Partition function of an Ising antiferromagnet on a sawtooth ring of 7 triangles

Spins σ = ±1 on sites a to n have H = −ΣJσσ′ over 21 bonds.
J = −1: ab, ac, am, bc, cd, de, eg, gi, ij, jk, kl, mn
J = −2: an, ce, ef, fg, gh, hi, ik, km, lm
Bound ln Z at kT = 2.

Bounds are rounded outwards (lower ones down, upper ones up), and the gaps between them come from the printed numbers.

As a trial state, keep only the tree ab, an, bc, ce, de, ef, fg, gh, hi, ij, ik, km, lm. Correlations multiply along it, with t₁ = tanh(1/2) = 0.4621 and t₂ = tanh(1) = 0.7616, so the other bonds' J⟨σσ⟩ are: ac via b, −t₁²; am via bcefghik, t₁²t₂⁷; cd via e, −t₁t₂; eg via f, −t₂²; gi via h, −t₂²; jk via i, −t₁t₂; kl via m, −t₂²; mn via kihgfecba, −t₁²t₂⁸. Gibbs–Bogoliubov adds (−t₁² − 2t₁t₂ − 3t₂² + t₁²t₂⁷ − t₁²t₂⁸)/T to 14 ln 2 + 4 ln cosh(1/2) + 9 ln cosh(1), so ln Z ≥ 12.763. Retuning the tree's correlations gives 13.090, with de moving most, to −0.13.

If a random tree contains each bond with probability ρ, then H is the mean of tree models with couplings J/ρ, and convexity bounds ln Z from above. With the two trees
am, an, bc, ce, de, ef, eg, gh, hi, ik, jk, km, lm
ab, ac, an, cd, ce, fg, gi, hi, ij, ik, kl, km, mn
equally likely, ln Z ≤ 14 ln 2 + 11 ln cosh(1) + 2 ln cosh(2) ≤ 17.126. Weighting all spanning trees by Π|J| makes ρ = |J| times the effective resistance: it runs from 353/826 on eg to about 0.78 on an. The unrounded values give 17.074.

Any n sites can hold Σρ ≤ n − 1, and within that limit the best ρ evens out |J|/ρ. Taking the densest part each time, and then contracting it, gives the bonds among e, f, g, h, i, with Σ|J| = 10 for four tree bonds; then kl, km, lm, with Σ|J| = 5 for two tree bonds; then ac, am, an, ce, ik, mn, with Σ|J| = 9 for four tree bonds; then the rest, with Σ|J| = 6 for three tree bonds. So ln Z ≤ 14 ln 2 + 6 ln cosh(5/4) + 4 ln cosh(9/8) + 3 ln cosh(1) ≤ 16.949, whatever the signs.

Splitting Z by the relative signs of some spins merges them into one, which feels the sum of their fields. Each line bounds one branch's ln Z with its own best ρ, after any constant ΣJσσ′/T among the merged spins.
k = l: field −2i − j − 4m; −1/2 + 13 ln 2 + ln cosh(2) + 4 ln cosh(5/4) + 4 ln cosh(9/8) + 3 ln cosh(1) ≤ 15.8085
k = −l: field −2i − j; 1/2 + 13 ln 2 + 4 ln cosh(5/4) + 6 ln cosh(1) + 2 ln cosh(3/4) ≤ 15.1732
k = l = j: field −3i − 4m; −1 + 12 ln 2 + ln cosh(2) + ln cosh(3/2) + 4 ln cosh(5/4) + 3 ln cosh(7/6) + 2 ln cosh(1) ≤ 14.60697
k = l = −j: field −i − 4m; 12 ln 2 + ln cosh(2) + 4 ln cosh(5/4) + 6 ln cosh(1) ≤ 14.78843
k = −l = j: field −3i; 12 ln 2 + ln cosh(3/2) + 4 ln cosh(5/4) + 4 ln cosh(1) + 2 ln cosh(3/4) ≤ 13.96784
k = −l = −j: field −i; 1 + 12 ln 2 + 4 ln cosh(5/4) + 4 ln cosh(1) + 2 ln cosh(3/4) + ln cosh(1/2) ≤ 14.23251
The table sums Z over these branches and those of further splits, giving each its own retuned tree for the lower bound. The spins are picked greedily for the upper bound, in an untimed search. Gaps are relative to ln Z − 14 ln 2, which by enumeration is 3.773.
spins merged | ln Z ≥ | ln Z ≤ | gap | time
kl | 13.134 | 16.234 | 82% | 0.1 s
klj | 13.189 | 15.835 | 70% | 0.2 s
kljh | 13.209 | 15.857 | 70% | 0.4 s
kljhi | 13.231 | 15.228 | 53% | 0.7 s
kljhif | 13.250 | 15.257 | 53% | 1 s
kljhifg | 13.277 | 14.632 | 36% | 2 s
kljhifgc | 13.306 | 14.668 | 36% | 4 s

Of seven rings of 3 bonds, all are frustrated. Enumeration gives the levels −16 (×24), −14 (×176), −12 (×550), −10 (×806), … and ln Z = 13.477. Bethe's choice ρ = 1 gives 15.049, which the bounds already show to be too high. At other temperatures, without branching, ln Z is bounded as follows.
T | tree ≥ | exact | reweighted ≤
8 | 9.98 | 10.04 | 10.25
4 | 10.72 | 10.90 | 11.77
1 | 19.65 | 20.10 | 30.84
1/2 | 34.89 | 35.31 | 60.70